Completing the square for He₄H⁸⁺ as a piece of the simple cubic lattice

Nuclei 1–5, of charges 2, 2, 1, 2, 2, are fixed at (0,0,0), (1,0,0), (1,0,1), (1,1,1) and (2,1,1), in units of 0.5. An electron in ℝ³, at distances r₁, …, r₅ from them, has H = −½Δ − 2/r₁ − 2/r₂ − 1/r₃ − 2/r₄ − 2/r₅ in atomic units. We bound its ground energy E from below by an inequality that holds point by point.

Bounds are rounded outwards (lower ones down, upper ones up). Gaps, and the percentages of them closed, come from the printed numbers.

For any real vector field F, ‖∇ψ + Fψ‖² ≥ 0 shows that E is at least the infimum of W = V + ½div F − ½|F|², V being H's potential. With unit vectors uᵢ pointing away from the nuclei, div uᵢ = 2/rᵢ. So F = 2u₁ + 2u₂ + u₃ + 2u₄ + 2u₅ cancels V exactly, but reaches |F| = 9 far away and proves only E ≥ −40.5.

The point group C₂ makes the sites within {1,5} and {2,4} equivalent. The distances are
site | to 1 | to 2 | to 3 | to 4 | to 5
1 | 0 | 0.5 | 0.707 | 0.866 | 1.22
2 | 0.5 | 0 | 0.5 | 0.707 | 0.866
3 | 0.707 | 0.5 | 0 | 0.5 | 0.707

Keep those cusps but let F = Σ fᵢuᵢ weaken with tᵢ = rᵢ/(rᵢ + 0.6). Then V + ½div F = Σ [(fᵢ − Zᵢ)/rᵢ + ½uᵢ·∇fᵢ], Zᵢ being the charges. Tuning the coefficients, and then searching among round ones nearby, gives
f₁ = 2 − 2.5t₁ − 5.5t₁² + 0.5t₁t₂ + 0.5t₁t₃ + 0.5t₁t₄ + t₁t₅,
f₂ = 2 − 3.5t₂ − 2t₂² + 3t₂t₁ + 2t₂t₃ + 2.5t₂t₄ + 1.5t₂t₅,
f₃ = 1 − 2t₃ − 3t₃² + t₃(t₁+t₅) + 1.5t₃(t₂+t₄),
and the others by symmetry. Far away every t is 1, so Σ fᵢ = 2×(−3.5) + 2×5.5 + 1 = 5 and W = −12.5. At some nearer points, in floating point, with W from the two rounded columns before it:
point | all tᵢ | all fᵢ | V + ½div F | ½F² | W
centroid | 0.51 0.38 0.32 0.38 0.51 | −0.15 1.85 0.74 1.85 −0.15 | −13.828 | 0.001 | −13.829
midway 1–2 | 0.29 0.29 0.48 0.56 0.63 | 1.17 2.03 0.40 1.68 −1.17 | −11.395 | 0.844 | −12.239
midway 2–3 | 0.48 0.29 0.29 0.48 0.56 | 0.04 2.00 0.80 1.64 −0.52 | −12.783 | 0.913 | −13.696
midway 1–3 | 0.37 0.37 0.37 0.51 0.61 | 0.77 1.92 0.70 1.77 −0.96 | −12.028 | 1.674 | −13.702
midway 2–4 | 0.51 0.37 0.37 0.37 0.51 | −0.13 1.89 0.63 1.89 −0.13 | −13.547 | 0.200 | −13.747
At a nucleus W stays finite, but can depend on the direction of approach: −11.73 ± 0.61 at 1, −12.63 ± 1.36 at 2 and −12.65 ± 0.57 at 3. The lowest value that a search finds is −14.052, at the distances 0.83, 0.60, 0.66, 0.34, 0.54 from the nuclei. Points prove nothing between them, so interval arithmetic covers space, up to symmetry, with about 100000 boxes, and proves W ≥ −14.06 in all of them and beyond. Hence E ≥ −14.06.

W is concave in the coefficients, so tuning them is a convex problem. The proved floors below come from unrounded coefficients, tuned with a penalty on their size and a margin far away to spare boxes; the last column is the optimum without those, on sample points and uncertified. If ten million boxes give no proof, the penalty is raised, and the table counts only the last try. Gaps are measured from the top of −13.474 ≤ E ≤ −13.460, which 11 Sturmian shells give in 1.2 s.
terms in fᵢ | coefficients | E ≥ | gap/(−E) | boxes | time | optimum
tᵢ | 3 | −20.5 | 52% | 4000 | 0.2 s | −20.4
up to tᵢ² | 6 | −17.9 | 33% | 9000 | 0.3 s | −17.7
up to tᵢ⁴ | 12 | −15.7 | 17% | 100000 | 0.4 s | −15.5
up to tᵢ², tᵢtⱼ | 16 | −13.82 | 2.7% | 1000000 | 4.1 s | −13.78
up to tᵢ³, tᵢtⱼ | 19 | −13.66 | 1.5% | 2000000 | 7.2 s | −13.65
up to tᵢ⁴, tᵢtⱼ, tᵢ²tⱼ, tᵢtⱼ² | 42 | −13.58 | 0.89% | 6000000 | 18 s | −13.56

From the optimum −17.7, two more powers of tᵢ close 52% of the gap, and the products tᵢtⱼ instead close 92%. Leaving out one product and its symmetric partners lowers the optimum −13.78 to −14.05 for t₁t₂ (0.5 apart), −14.00 for t₁t₄ (0.866 apart), −13.93 for t₁t₅ (1.22 apart), −13.90 for t₂t₃ (0.5 apart) and −13.86 for t₂t₄ (0.707 apart), but widens the fourth row's optimal gap by under a fifth for t₁t₃ (0.707 apart).